Classical spins with pseudo-dipolar terms on the kagome lattice, with J₁, J₂ and P₂

The infinite kagome lattice consists of the integer points (x, y) with x and y not both even, with metric R² = x² + xy + y². Each site has a classical unit vector S in three dimensions, and each pair of class 1 has the energy J₁ S·S′ and each pair of class 2 has the energy J₂ S·S′ + P₂(n·S)(n·S′). For the separation (x, y) from S to S′, n is the shortest integer vector along (x + y, −x, −y).

class | R² | example | pairs per site
1 | 1 | (1,0) to (0,1) | 2
2 | 3 | (−1,0) to (0,1) | 2

Bound the ground-state energy per site, E₀, for (J₁, J₂, P₂) = (5, −3, 1), (−1, −1, −2), (2, −1, 1) and (1, 3, −2).

Decimal bounds are rounded outwards (lower ones down, upper ones up). Gaps come from the printed bounds.

The Luttinger–Tisza method relaxes |S| = 1 on every site to ⟨|S|²⟩ = 1 on average. The energy is then a quadratic form in Fourier modes, so E₀ ≥ min λ(k), where λ is the lowest eigenvalue of Λ = ½ Σ M e^(ik·r), summed over the separations r from one sublattice to another, with M the matrix of a bond S·MS′. Here k·r = ux + vy, and the sublattices are those of (0,1), (1,0) and (1,1). The nonzero upper entries are
Λ(1x,2x) = J₁ cos(u−v) + J₂ cos(u+v) + 4P₂ cos(u+v)
Λ(1x,2y) = Λ(1x,2z) = Λ(1y,2x) = Λ(1z,2x) = −2P₂ cos(u+v)
Λ(1x,3x) = Λ(1y,3y) = J₁ cos u + J₂ cos(u−2v) + P₂ cos(u−2v)
Λ(1x,3y) = Λ(1y,3x) = P₂ cos(u−2v)
Λ(1x,3z) = Λ(1y,3z) = Λ(1z,3x) = Λ(1z,3y) = −2P₂ cos(u−2v)
Λ(1y,2y) = Λ(1z,2z) = J₁ cos(u−v) + J₂ cos(u+v) + P₂ cos(u+v)
Λ(1y,2z) = Λ(1z,2y) = P₂ cos(u+v)
Λ(1z,3z) = J₁ cos u + J₂ cos(u−2v) + 4P₂ cos(u−2v)
Λ(2x,3x) = Λ(2z,3z) = J₁ cos v + J₂ cos(2u−v) + P₂ cos(2u−v)
Λ(2x,3y) = Λ(2y,3x) = Λ(2y,3z) = Λ(2z,3y) = −2P₂ cos(2u−v)
Λ(2x,3z) = Λ(2z,3x) = P₂ cos(2u−v)
Λ(2y,3y) = J₁ cos v + J₂ cos(2u−v) + 4P₂ cos(2u−v)

Symmetric points of the zone, with some exact eigenvalues, are:
k₁ = (0°, 0°): −J₁ − J₂ − 9P₂, −J₁ − J₂ (×2), 3P₂ − J₁ − J₂, 2J₁ + 2J₂, and four more
k₂ = (90°, 0°): J₁ − J₂ − 6P₂, J₁ − J₂ (×2), 0 (×3), J₂ − J₁ (×2), J₂ + 6P₂ − J₁
k₃ = (−60°, 60°): (J₁ − 2J₂ − 18P₂)/2, (J₁ − 2J₂)/2 (×2), 2J₂ − J₁, (J₁ − 2J₂ + 6P₂)/2, and four more

For (5, −3, 1), the largest singular value of M is 5 in class 1 and 3 in class 2, so term by term E₀ ≥ −2·5 − 2·3 = −16.
In floating point, λ = −11, −8, −11 at the symmetric points. The least found is −11, at k₁ and k₃. A grid of N steps along each reciprocal period misses at most B(2π/N)²/8, where B sums bounds on Λ's second derivatives in those phases. With B = 15, the grids N = 8, 64, 8192 (refined only where needed, in interval arithmetic) each have the least λ = −11, and so prove E₀ ≥ −12.2, −11.019, −11.0001, in 0.1 s.
Coplanar spins with periods (2,0), (0,2), pointing along [1,−1,0] at (1,0); [−1,0,1] at (0,1); [0,1,−1] at (1,1), have energies per site, coupling by coupling, of (−5, 3, −9) and E = −11. So −11.0001 ≤ E₀ ≤ −11. Relative to the size of the upper bound, the gaps were 45% (terms) and 0.00091% (Luttinger–Tisza, all from the grid and rounding).

For (−1, −1, −2), the largest singular value of M is 1 in class 1 and 13 in class 2, so term by term E₀ ≥ −2·1 − 2·13 = −28.
Here λ = −17.4164, −12, −14.6983 at the symmetric points. The least found is −17.4164, at k₁. With B = 39, the grids N = 8, 64, 8192 each have the least λ = −17.4164, and so prove E₀ ≥ −20.5, −17.464, −17.4165.
Nearly coplanar spins with periods (2,0), (0,2), pointing along [1583,−1139,−444] at (1,0); [1583,−444,−1139] at (0,1); [1633,−816,−816] at (1,1), have energies (−1.8786, −1.8786, −13.0967) and E ≤ −16.8539. So −17.4165 ≤ E₀ ≤ −16.8539. The gaps were 66% (terms) and 3.3% (Luttinger–Tisza).

For (2, −1, 1), the largest singular value of M is 2 in class 1 and 5 in class 2, so term by term E₀ ≥ −2·2 − 2·5 = −14.
Here λ = −10, −3, −7 at the symmetric points. The least found is −10, at k₁. With B = 33/2, the grids N = 8, 64, 8192 each have the least λ = −10, and so prove E₀ ≥ −11.3, −10.020, −10.0001.
Coplanar spins with periods (2,0), (0,2), pointing along [1,−1,0] at (1,0); [−1,0,1] at (0,1); [0,1,−1] at (1,1), have energies (−2, 1, −9) and E = −10. So −10.0001 ≤ E₀ ≤ −10. The gaps were 40% (terms) and 0.0010% (Luttinger–Tisza, all from the grid and rounding).

For (1, 3, −2), the largest singular value of M is 1 in class 1 and 9 in class 2, so term by term E₀ ≥ −2·1 − 2·9 = −20.
Here λ = −10, −10, −9.7226 at the symmetric points. The least found is −10, at k₁ and k₂. With B = 30, the grids N = 8, 64, 8192 each have the least λ = −10, and so prove E₀ ≥ −12.4, −10.037, −10.0001, in 0.5 s.
Coplanar spins with periods (2,0), (0,2), pointing along [1,1,−2] at (1,0); [1,−2,1] at (0,1); [−2,1,1] at (1,1), have energies (−1, −3, −6) and E = −10. So −10.0001 ≤ E₀ ≤ −10. The gaps were 100% (terms) and 0.0010% (Luttinger–Tisza, all from the grid and rounding).